The order of the levels of a rounded exponential well

In the continuum in three dimensions, H = −∇² + V(r) (ħ = 1, mass ½), with V(r) = −15(1 + r)e^(−r). A level's label starts with its number of radial nodes plus one. In what order do the lowest levels come, and how short a proof does each step have?

Bounds are rounded outwards (lower ones down, upper ones up), and each staircase's heights away from the curve that it bounds, sometimes with an extra margin. Gaps between levels come from the printed numbers.

At a fixed energy ε, the reduced radial function obeys w″ = Qw, with Q = ℓ(ℓ + 1)/r² + (V − ε). By Sturm's theorem its zeros count the sector's levels below ε, and raising Q can only remove zeros. So a staircase above Q can prove that one level is below ε, and a staircase below Q that the next is above. The table lists consecutive levels from a validated integration, with the running number of states, not counting spin. It then gives the gap to the next level, between the middles of their intervals and relative to the lower one's binding energy, a separating ε, and the fewest steps found for the two staircases, with at most 60 each and round radii.

level | E between | states | gap | ε | steps
1s | −9.207 and −9.206 | 1 | 33% | −8 | 5 + 2
1p | −6.193 and −6.192 | 4 | 31% | −5.2 | 8 + 7
2s | −4.269 and −4.268 | 5 | 13% | −4 | 27 + 13
1d | −3.709 and −3.708 | 10 | 34% | −3.1 | 10 + 9
2p | −2.438 and −2.437 | 13 | 30% | −2.1 | 24 + 6
1f | −1.711 and −1.710 | 20 | 20% | −1.61 | 38 + 26
3s | −1.370 and −1.369 | 21 | 27% | −1.2 | 45 + 23
2d | −0.9954 and −0.9953 | 26 | 55% | −0.7 | 18 + 20
3p | −0.4434 and −0.4433 | 29 | – | – | –

Two of these pairs of staircases are written out below. On a step of height ±k², let a be k times its length. Then y = w′/w becomes k(y + k tanh a)/(k + y tanh a) for +k², and k(y − k tan a)/(k + y tan a) for −k². w starts at zero, and the last step adds a zero if it's entered with y < −k. A wall is an infinitely high step, which starts w at zero or ends the count. Each row gives the radius where a step ends, its height (proved in interval arithmetic), a, the new y and the zeros so far. The proof itself uses unrounded a and y.

For 1d < −3.1, Q = 6/r² + 3.1 + (−15 − 15r)e^(−r), and a staircase above Q must give at least one zero:
r | height | a | y | zeros
0.42 | wall | – | ∞ | 0
0.66 | 23.12 | 1.154 | 5.870 | 0
0.86 | 4.01 | 0.4005 | 3.136 | 0
1.05 | −0.59 | 0.1459 | 1.889 | 0
1.7 | −2.21 | 0.9663 | −0.09260 | 0
1.95 | −1.61 | 0.3172 | −0.5217 | 0
2.25 | −0.85 | 0.2766 | −0.9333 | 0
2.65 | 0.09 | 0.1200 | −1.428 | 0
3.6 | 1.68 | 1.231 | −4.704 | 0
∞ | 3.16 | – | k ≈ 1.778 | 1

For 2p > −3.1, Q = 2/r² + 3.1 + (−15 − 15r)e^(−r), and a staircase below Q must give at most one zero:
r | height | a | y | zeros
0.31 | 9.49 | 0.9550 | 4.152 | 0
0.5 | −2.55 | 0.3034 | 2.013 | 0
1.65 | −6.02 | 2.822 | 3.881 | 1
1.95 | −3.8 | 0.5848 | 1.118 | 1
2.2 | −2.67 | 0.4085 | 0.3166 | 1
2.5 | −1.81 | 0.4036 | −0.2344 | 1
2.8 | −0.89 | 0.2830 | −0.5484 | 1
3.3 | −0.12 | 0.1732 | −0.8423 | 1
∞ | 0.9 | – | k ≈ 0.9487 | 1

For 2p < −2.1, Q = 2/r² + 2.1 + (−15 − 15r)e^(−r), and a staircase above Q must give at least two zeros:
r | height | a | y | zeros
0.115 | wall | – | ∞ | 0
0.215 | 138.43 | 1.177 | 14.24 | 0
0.3 | 30.67 | 0.4707 | 7.832 | 0
0.38 | 9.88 | 0.2515 | 5.333 | 0
0.46 | 1.8 | 0.1073 | 3.843 | 0
0.54 | −2.27 | 0.1205 | 2.797 | 0
0.63 | −4.5 | 0.1909 | 1.902 | 0
0.74 | −5.88 | 0.2667 | 1.021 | 0
1.1 | −6.7 | 0.9318 | −1.609 | 0
1.35 | −5.94 | 0.6093 | −6.139 | 0
1.9 | −3.85 | 1.079 | 2.024 | 1
2.05 | −3.31 | 0.2729 | 1.155 | 1
2.2 | −2.8 | 0.2510 | 0.6170 | 1
2.3 | −2.48 | 0.1575 | 0.3454 | 1
2.45 | −2.03 | 0.2137 | 0.03441 | 1
2.6 | −1.61 | 0.1903 | −0.2090 | 1
2.75 | −1.23 | 0.1664 | −0.4081 | 1
2.9 | −0.88 | 0.1407 | −0.5765 | 1
3.1 | −0.46 | 0.1356 | −0.7569 | 1
3.3 | −0.09 | 0.06000 | −0.9133 | 1
3.6 | 0.37 | 0.1825 | −1.102 | 1
4 | 0.86 | 0.3709 | −1.337 | 1
5.1 | 1.62 | 1.400 | −2.999 | 1
∞ | 2.12 | – | k ≈ 1.456 | 2

For 1f > −2.1, Q = 12/r² + 2.1 + (−15 − 15r)e^(−r), and a staircase below Q must give no zeros:
r | height | a | y | zeros
0.87 | 6.2 | 2.166 | 2.556 | 0
1.2 | 0.49 | 0.2310 | 1.485 | 0
2.25 | −1.16 | 1.131 | −0.2046 | 0
2.65 | −0.67 | 0.3274 | −0.5273 | 0
3.2 | −0.06 | 0.1347 | −0.7915 | 0
∞ | 0.7 | – | k ≈ 0.8367 | 0